Delsarte–Yudin bounds for 56 particles on the sphere S² with the harmonic contact repulsion max(0, 1 − r/1.1)²

N = 56 classical particles lie on the unit sphere in ℝ³, and r is the chord between two. The energy E sums max(0, 1 − r/1.1)² over all 1540 pairs, and E₀ is its minimum. Particles may coincide.

Bounds are rounded outwards (lower ones down, upper ones up). Gaps and the slack on the trial come from the printed bounds.

Write max(0, 1 − r/1.1)² as f(t), with t = x·y = 1 − r²/2. The zonal polynomials of S² are P₁ = t, P₂ = (3t² − 1)/2, P₃ = (5t³ − 3t)/2, P₄ = (35t⁴ − 30t² + 3)/8, P₅ = (63t⁵ − 70t³ + 15t)/8, … By the addition theorem, each structure factor S_k = 1 + (1/28) Σ_pairs P_k(t) is a sum of squares. For h = Σ c_k P_k,
E = 1568 c₀ − 28 h(1) + Σ_pairs (f − h) + 28 Σ_(k≥1) c_k S_k,
so E₀ ≥ 1568 c₀ − 28 h(1) if h ≤ f and c₁, c₂, … ≥ 0. Numerically f = 0.0504 + 0.133 P₁ + 0.170 P₂ + 0.159 P₃ + 0.118 P₄ + 0.0720 P₅ + 0.0403 P₆ + 0.0267 P₇ + 0.0239 P₈ + … No coefficient with 1 ≤ k ≤ 20 is below −10⁻⁵.

Linear programs find h, and interval arithmetic proves h ≤ f. The dual optimum (uncertified) gives a particle w partners at each contact point t, and its first negative S_k shows the least degree worth trying next. Up to degree 2 nothing beats h = 0 noticeably.
degree | t (w) with w ≥ 0.01 | f(t) | lower bound | next S_k ≤ −0.002 (k ≤ 30) | seconds
3 | −0.586 (27.4), 0.547 (27.6) | 0, 0.018 | 14.0 | S₄ = −20 | 0.03
4 | −1 (6.1), −0.305 (28.1), 0.657 (20.8) | 0, 0, 0.061 | 35.4 | S₅ = −21 | 0.05
5 | −0.78 (15.2), −0.022 (24.4), 0.738 (15.4) | 0, 0, 0.117 | 50.55 | S₆ = −16 | 0.06
7 | −1 (2.4), −0.702 (13.2), −0.132 (17.5), 0.46 (14.5), 0.855 (7.4) | 0, 0, 0, 0.003, 0.261 | 54.89 | S₉ = −14 | 0.07
9 | −0.91 (6.4), −0.556 (12.9), −0.037 (15.4), 0.486 (13.1), 0.855 (7.2) | 0, 0, 0, 0.006, 0.261 | 55.05 | S₁₀ = −9.6 | 0.07
12 | −0.947 (3.8), …, 0.06 (12.3), 0.476 (10.4), 0.76 (4.9), 0.892 (3.8) | 0, …, 0, 0.005, 0.137, 0.333 | 56.060 | S₁₄ = −6.7 | 0.1
30 | −0.983 (1.7), …, 0.45 (9), 0.634 (2.4), 0.771 (4.1), 0.893 (3.8) | 0, …, 0.002, 0.049, 0.148, 0.336 | 56.223 | – | 0.2

The best of 300 descents has, numerically, the point group D4 and 7 kinds of site, with t from −0.995 to 0.908. Its S_k start 0, 0.00010, 0, 0.0013, 7.2×10⁻⁵, 0.00031, 0.0043, 0.020. Its verified energy gives 56.223 ≤ E₀ ≤ 56.369. Random positions average 77.64, so the correlation energy (the amount that the upper bound saves) is 21.27. Relative to the correlation energy, the gap is 199% at degree 3, 99% at 4, 27% at 5, 7.0% at 7, 6.2% at 9, 1.5% at 12 and 0.69% at 30.

A short certificate is exactly
h = 0.04622 + 0.1222 P₁ + 0.1558 P₂ + 0.1416 P₃ + 0.0966 P₄ + 0.0481 P₅ + 0.0156 P₆ + 0.0024 P₇,
with h ≤ f proved on 26 subintervals. It has h(1) = 0.62852 against f(1) = 1, so E₀ ≥ 54.87. Its slack on the trial is 1.50. From unrounded values, the S_k supply 0.3% of that. The table shares out the rest, assigning the trial's pairs to the nearest local minimum of f − h.
t | P₁, P₂, P₃, P₄, P₅, P₆, P₇ | f | h | pairs | share of slack
−1 | −1, 1, −1, 1, −1, 1, −1 | 0 | −0.00008 | 104 | 0.6%
−0.714 | −0.714, 0.265, 0.161, −0.4, 0.385, −0.171, −0.104 | 0 | −2×10⁻⁶ | 328 | 1.3%
−0.135 | −0.135, −0.473, 0.196, 0.308, −0.232, −0.199, 0.249 | 0 | −0.00002 | 504 | 14.7%
0.46 | 0.46, −0.183, −0.447, −0.223, 0.173, 0.331, 0.135 | 0.00305 | 0.00305 | 392 | 44.0%
0.855 | 0.855, 0.597, 0.28, −0.028, −0.268, −0.396, −0.399 | 0.26055 | 0.26055 | 212 | 39.1%

The same h gives E₀ ≥ 0.02311N² − 0.31426N for every N.
N | lower | upper
54 | 50.41 | 51.70
55 | 52.62 | 54.02
56 | 54.87 | 56.369
57 | 57.17 | 58.79
58 | 59.51 | 61.26